Diamagnetism and the Landau bound combined

A particle in the plane has H = Π² + V, where Π = p − A and ħ = 2m = 1. The field curl A is B = 6r + 6, and V = r. Enclose its lowest energy E₀ over all angular momenta.

Bounds are rounded outwards (lower ones down, upper ones up). Gaps and percentages come from the rounded numbers as printed.

As [Π₁, Π₂] = iB, Π² − B is a square. By the diamagnetic inequality also Π² ≥ div W − W² for any radial field W, with div W = W′ + W/r. Mixing them in shares θ and 1 − θ gives H ≥ U = V + θB + (1 − θ)(div W − W²).

θ = 1 has U = 7r + 6, and so E₀ ≥ 6.

θ = 0 with W = 1 has
  U = r + (1/r − 1) = r − 1 + 1/r
  r(U − 1) = r² − 2r + 1 = (r − 1)² ≥ 0
so E₀ ≥ 1.

θ = 9/10 with W = 3 has
  U = r + (9/10)(6r + 6) + (1/10)(3/r − 9) = 32r/5 + 9/2 + 3/(10r)
  r(U − 36/5) = 32r²/5 − 27r/10 + 3/10 = (243/40)(r − 2/9)² + 13r²/40 ≥ 0
so E₀ ≥ 36/5 = 7.2.

Upper bound. Take A azimuthal, of size 2r² + 3r. Radial states see the potential 4r⁴ + 12r³ + 9r² + r. The state ψ = e^(−a²r²/2) has ⟨rⁿ⁺²⟩/⟨rⁿ⟩ = (n + 2)/(2a²) and ⟨r⟩ = √π/(2a), and kinetic energy a². So ⟨H⟩ = a² + 8/a⁴ + 9√π/a³ + 9/a² + √π/(2a), which has a minimum near a = 2.21, and a = 9/4 gives E₀ ≤ 81/16 + 2048/6561 + 64√π/81 + 16/9 + 2√π/9 < 8.947.

So 7.200 ≤ E₀ ≤ 8.947, a gap of 21% of ⟨Π²⟩ (8.52). Numerically (uncertified) E₀ ≈ 8.9254. On the same scale the lower bounds 6.000, 1.000 and 7.200 miss it by 34%, 93% and 20%, and the upper by 0.25%.